Counting the levels of a linear potential with a Yukawa centre

In the continuum in three dimensions, H = −∇² + V(r) (ħ = 1, mass ½), with V(r) = r − 4e^(−2r)/r. For E = 9, 7 and 5.7, limit the number N(ℓ) of levels below E with angular momentum ℓ, and the total Σ(2ℓ + 1)N(ℓ).

Limits and their constants are rounded outwards to the digits shown (lower ones down, upper ones up), before being turned into whole counts. The tables' limits and the percentages come from the printed numbers.

In t = ln r, N(ℓ) counts the levels of −d²/dt² − q below −λ², where λ = ℓ + ½ and q = r²(E − V). At E = 9, q = 9r² − r³ + 4r e^(−2r), which peaks at r ≈ 6.0 and vanishes at 9.00. As q ≤ 108.01 ≤ 10.5², only ℓ ≤ 9 can count (Hardy). Each nodal interval needs its own share of ∫q₊^p dt, where q₊ = max(q, 0) (Bargmann for p = 1, otherwise Glaser–Martin–Grosse–Thirring):
∫q₊ dt ≈ 123.50, times 1/2, gives N ≤ 61.76/λ
∫q₊² dt ≈ 8873.4, times 3/16, gives N ≤ 1664/λ³
∫q₊⁴ dt ≈ 7.1338×10⁷, times 945/8192, gives N ≤ 8230000/λ⁷
∫√q₊ dt ≈ 19.644, times 2/π, gives N ≤ 12.51, as V is monotonic (Calogero–Cohn)
Solvable wells in t, with y ∝ r^b, give both limits. Morse's c + A(2y − y²) has ⌈(√A − √(λ² − c))/|b| − ½⌉ levels. A negative count means none. Interval arithmetic proves:
(a) Aimed at ℓ = 6, y = (r/6)² allows q ≥ −2 + 110(2y − y²), so N ≥ ⌈4.744 − √(λ² + 2)/2⌉.
(b) Aimed at ℓ = 0, y = (r/6.2)² allows q ≥ 100(2y − y²), so N ≥ ⌈4.500 − λ/2⌉.
(c) Aimed at ℓ = 0, y = (r/6)^(3/2) allows q ≤ 0.05 + 110(2y − y²), so N ≤ ⌈6.493 − 2√(λ² − 0.05)/3⌉.
The table has the three integral limits that depend on λ, which are to be rounded down, and the lettered ones, which are to be rounded up. Then come the range that all the limits prove, Calogero and Cohn's included, and the true N from a validated node count.
ℓ | p=1 | p=2 | p=4 | (a) | (b) | (c) | proved | N
0 | 123.6 | 13400 | 1060000000 | 3.99 | 4.25 | 6.20 | 5–7 | 6
1 | 41.2 | 494 | 482000 | 3.71 | 3.75 | 5.51 | 4–6 | 5
2 | 24.8 | 107 | 13500 | 3.30 | 3.25 | 4.84 | 4–5 | 4
3 | 17.7 | 38.9 | 1280 | 2.85 | 2.75 | 4.17 | 3–5 | 4
4 | 13.8 | 18.3 | 221 | 2.38 | 2.25 | 3.50 | 3–4 | 3
5 | 11.3 | 10.1 | 54.1 | 1.90 | 1.75 | 2.83 | 2–3 | 3
6 | 9.51 | 6.06 | 16.8 | 1.41 | 1.25 | 2.17 | 2–3 | 2
7 | 8.24 | 3.95 | 6.17 | 0.92 | 0.75 | 1.50 | 1–2 | 2
8 | 7.27 | 2.71 | 2.57 | 0.43 | 0.25 | 0.83 | 1 | 1
9 | 6.51 | 1.95 | 1.18 | −0.06 | −0.25 | 0.17 | 0–1 | 1
The total, 221, is bracketed by 5 + 12 + 20 + 21 + 27 + 22 + 26 + 15 + 17 = 165 and 7 + 18 + 25 + 35 + 36 + 33 + 39 + 30 + 17 + 19 = 259. For ℓ ≤ 9, Bargmann alone allows 1193, and all the integrals 586. Numerically, as λ rises from ½, N drops at λ ≈ 0.84, 2.44, 4.22, 6.01, 7.78 and 9.52. These have Σλ ≈ 30.81 and Σλ³ ≈ 1641, which are 50% and 99% of their Lieb–Thirring limits, 61.76 and 1664.

At E = 7, q = 7r² − r³ + 4r e^(−2r), which peaks at r ≈ 4.7 and vanishes at 7.00. As q ≤ 50.82 ≤ 7.5², only ℓ ≤ 6 can count. The integrals are about 59.167, 1972.82, 3500700 and 14.081, so N ≤ 29.59/λ, 370.0/λ³, 403900/λ⁷ and 8.97.
(a) Aimed at ℓ = 0, y = (r/4.7)² allows q ≥ 50(2y − y²), so N ≥ ⌈3.035 − λ/2⌉.
(b) Aimed at ℓ = 0, y = (r/4.7)^(3/2) allows q ≤ 0.09 + 52(2y − y²), so N ≤ ⌈4.308 − 2√(λ² − 0.09)/3⌉.
ℓ | p=1 | p=2 | p=4 | (a) | (b) | proved | N
0 | 59.2 | 2960 | 51700000 | 2.78 | 4.05 | 3–5 | 4
1 | 19.8 | 110 | 23700 | 2.28 | 3.33 | 3–4 | 3
2 | 11.9 | 23.7 | 662 | 1.78 | 2.66 | 2–3 | 3
3 | 8.46 | 8.63 | 62.8 | 1.28 | 1.99 | 2 | 2
4 | 6.58 | 4.07 | 10.9 | 0.78 | 1.32 | 1–2 | 2
5 | 5.38 | 2.23 | 2.66 | 0.28 | 0.65 | 1 | 1
6 | 4.56 | 1.35 | 0.83 | −0.22 | −0.02 | 0 | 0
The total, 71, is bracketed by 3 + 9 + 10 + 14 + 9 + 11 = 56 and 5 + 12 + 15 + 14 + 18 + 11 = 75.

At E = 5.7, q = 5.7r² − r³ + 4r e^(−2r), which peaks at r ≈ 3.8 and vanishes at 5.70. As q ≤ 27.45 ≤ 5.5², only ℓ ≤ 4 can count. The integrals are about 32.865, 581.01, 298950 and 10.882, so N ≤ 16.44/λ, 109.0/λ³, 34490/λ⁷ and 6.93.
(a) Aimed at ℓ = 0, y = (r/3.8)² allows q ≥ 27(2y − y²), so N ≥ ⌈2.098 − λ/2⌉.
(b) Aimed at ℓ = 0, y = (r/3.8)^(3/2) allows q ≤ 0.15 + 28(2y − y²), so N ≤ ⌈3.028 − 2√(λ² − 0.15)/3⌉.
ℓ | p=1 | p=2 | p=4 | (a) | (b) | proved | N
0 | 32.9 | 872 | 4420000 | 1.84 | 2.82 | 2–3 | 3
1 | 10.96 | 32.3 | 2020 | 1.34 | 2.07 | 2–3 | 2
2 | 6.58 | 6.98 | 56.6 | 0.84 | 1.39 | 1–2 | 2
3 | 4.70 | 2.55 | 5.37 | 0.34 | 0.71 | 1 | 1
4 | 3.66 | 1.20 | 0.93 | −0.16 | 0.04 | 0 | 0
The total, 26, is bracketed by 2 + 6 + 5 + 7 = 20 and 3 + 9 + 10 + 7 = 29.

Where the rounded working above lands on a short decimal, the bound is taken one unit further out, to allow for the digits not shown.